Is there a bond in the 3dπ state of BeHe⁵⁺?

An electron in ℝ³ has H = −½Δ − 4/r_A − 2/r_B in atomic units, with A and B fixed R apart. In ξ = (r_A+r_B)/R and η = (r_B−r_A)/R, the level that becomes 3d in the united atom, 3dπ, has axial angular momentum m = 1, no node in ξ and one node in η. With its energy E(R), does W = E + 8/R have a well, or dip under its limit at infinite R?

Bounds are rounded outwards (lower ones down, upper ones up), with distances after "good to" rounded up. The percentage and the limit on t come from the printed numbers, and are rounded down.

2pπ and 3dπ never cross, so at large R they end at −2 (n = 2 on A) and −8/9 (n = 3 on A), 3dπ with parabolic numbers n₁ = 0, n₂ = 1. There W ≈ −8/9 + 6/R − 9/(4R²) + 9/(8R³) (uncertified), which repels at long range through the charges 2 and 3 of the fragments.

With E = −2p²/R², 2r_Ar_B(H−E) is the sum of X = −∂(ξ²−1)∂ + 1/(ξ²−1) + p²(ξ²−1) − 6Rξ on ξ > 1 and Y = −∂(1−η²)∂ + 1/(1−η²) + p²(1−η²) − 2Rη on |η| < 1. X's lowest eigenvalue α and Y's second β grow with p and cancel at the level, so 3dπ lies above a trial energy exactly when α + β > 0 there. On Laguerre and Legendre series, X and Y are diagonal plus a sum of squares. Dropping the squares beyond a cut gives exact floors under α and β, and zeroing the coefficients beyond it gives ceilings. At R = 7.4, cuts at N Laguerre and L Legendre terms give:
N | L | W ≥ | W ≤ | above −8/9?
2 | 3 | −2.849 | 0.047 | undecided
2 | 5 | −0.360 | −0.058 | yes
2 | 7 | −0.189 | −0.115 | yes
2 | 9 | −0.125 | −0.121 | yes

By the virial theorem the product RE falls as R grows, with slope −⟨−½Δ⟩. So a floor under E at R keeps W ≥ −8/9 inwards as far as (RE + 8)/(−8/9). From R = 60:
E(60) ≥ −0.923, so RW ≥ 60×(−0.923) + 8 = −47.38, good to 53.4.
E(53.4) ≥ −0.928, so RW ≥ 53.4×(−0.928) + 8 = −41.5552, good to 46.8.
E(46.8) ≥ −0.933, so RW ≥ 46.8×(−0.933) + 8 = −35.6644, good to 40.2.
E(40.2) ≥ −0.941, so RW ≥ 40.2×(−0.941) + 8 = −29.8282, good to 33.6.
E(33.6) ≥ −0.951, so RW ≥ 33.6×(−0.951) + 8 = −23.9536, good to 27.
E(27) ≥ −0.967, so RW ≥ 27×(−0.967) + 8 = −18.109, good to 20.4.
E(20.4) ≥ −0.993, so RW ≥ 20.4×(−0.993) + 8 = −12.2572, good to 13.8.
E(13.8) ≥ −1.05, so RW ≥ 13.8×(−1.05) + 8 = −6.49, good to 7.4.
E(7.4) ≥ −1.21, so RW ≥ 7.4×(−1.21) + 8 = −0.954, good to 1.1.
E(1.1) ≥ −2.06, so RW ≥ 1.1×(−2.06) + 8 = 5.734, which isn't negative.
These 10 steps (0.2 s) prove W ≥ −8/9 for all R ≤ 60. They exclude neither a well above −8/9 nor one beyond 60. The 6/R alone would allow steps of 6/(8/9) ≈ 6.75; the first is 6.6, and the shortest but the last 6.3.

At R = 7.4, E ≤ −1.2024 lies at least 0.313 under −8/9, which is at least 28.9% of the repulsion 8/7.4. Multiplying both charges by t and dividing R by t multiplies E by t² and the repulsion by t³, so 3dπ would dip under its limit for t < 0.289.